An exciton screened by a two-dimensional electron gas in a magnetic field

Static Thomas–Fermi screening with length r₀ = 0.5 gives v = 1/r − ∫₀^∞ e^(−t) dt/√(r² + 0.25t²). In excitonic units the relative motion in the continuum plane has H = −½∇² + V, with V = −v + 0.005r² for equal masses and zero pseudomomentum in a field B = 0.2. Enclose E, the lowest level with angular momentum m = 0.

Bounds are rounded outwards (lower ones down, upper ones up), and coefficients so as to raise the parabola. Gaps and percentages come from the printed numbers.

Near 0, v ≈ 1/r − 2 ln(0.5615/r), and far out v ≈ 0.25/r³ − 0.5625/r⁵. Since V ≥ −1/r, the Coulomb level with no nodes, n = 1/2, gives E ≥ −1²/(2·0.5²) = −2. V is concave in r², so it lies below the parabola −0.01827 + 0.006171r² that touches at r = 3. Its frequency is ω = √0.012342, so E ≤ −0.01827 + ω ≤ 0.09283.

The positive function ψ = (r + 0.29)^(−0.319) exp(−0.9r) has
  Hψ/ψ = V − 0.405 + 1/r − 0.8371/(r + 0.29) − 0.2103805/(r + 0.29)².
Interval arithmetic shows that this exceeds −0.316 everywhere, so by Barta's theorem E does too.
Some values, each from the unrounded v:
r | r·v | V | parabola | Hψ/ψ
0.03 | 0.821 | −27.4 | −0.0183 | 0.896
0.09 | 0.642 | −7.14 | −0.0182 | −0.0904
0.2 | 0.462 | −2.31 | −0.0180 | −0.300
0.5 | 0.245 | −0.490 | −0.0167 | −0.291
0.7 | 0.178 | −0.251 | −0.0152 | −0.288
0.9 | 0.135 | −0.146 | −0.0133 | −0.292
1 | 0.119 | −0.114 | −0.0121 | −0.294
2 | 0.0452 | −0.00262 | 0.00641 | −0.313
5 | 0.00926 | 0.123 | 0.136 | −0.248

Temple's E ≥ ⟨H⟩ − variance/(ρ − ⟨H⟩) needs a floor ρ under all but one level of m = 0. Counting nodes in a staircase below V gives ρ = 0.188. The trial φ = exp(−2r) has Hφ = (−2)exp(−2r) + (V + 1/r)φ, so ⟨H⟩ ≈ 2.0000 − 2.0454 + 0.0019 = −0.0435, the first term being kinetic, with variance 1.11. Subtracting 1.11/0.232 gives E ≥ −4.9.

Lehmann's and Ritz's bounds from (1 + (α − 2)r)exp(−αr), with a geometric sequence of α chosen afresh in each row. The moments (uncertified) are Ritz's, and the variance is that of the mixture with the highest Temple bound. Gaps are relative to the last ⟨v⟩.
functions | first α | ratio | ⟨r⟩ | ⟨v⟩ | variance | lower | upper | gap/⟨v⟩ | seconds, given the α
1 | 2 | – | 0.500 | 2.05 | 1.1 | −4.9 | 0.0 | 4.7 | 0.06
2 | 2 | 1.3 | 0.764 | 1.15 | 0.076 | −0.44 | −0.26 | 0.17 | 0.03
3 | 1.2 | 2 | 0.966 | 1.03 | 0.024 | −0.317 | −0.273 | 0.042 | 0.03
5 | 1 | 2 | 0.943 | 1.04 | 0.0097 | −0.286 | −0.275 | 0.010 | 0.05
8 | 1 | 1.5 | 0.905 | 1.05 | 9.6e-4 | −0.2804 | −0.2785 | 0.0018 | 0.08
12 | 1 | 1.5 | 0.905 | 1.05 | 3.8e-5 | −0.278589 | −0.278513 | 7.2e-5 | 0.1
17 | 0.9 | 1.5 | 0.905 | 1.05 | 3.0e-6 | −0.2785182 | −0.2785143 | 3.7e-6 | 0.2

So −0.2785182 ≤ E ≤ −0.2785143. Half of the variance comes from r < 0.10 with one function, and from r < 3.7 with 17. Relative to ⟨v⟩, the earlier lower bounds fall short of the best upper one by 164% (Coulomb) and 3.6% (Barta).

Varying B:
B | parabola | lower | upper
0.07 | 0.0334 | −0.2846 | −0.2844
0.14 | 0.06568 | −0.2820 | −0.2818
0.2 | 0.09283 | −0.2786 | −0.2785
0.28 | 0.12865 | −0.2726 | −0.2724
0.56 | 0.2519 | −0.2405 | −0.2403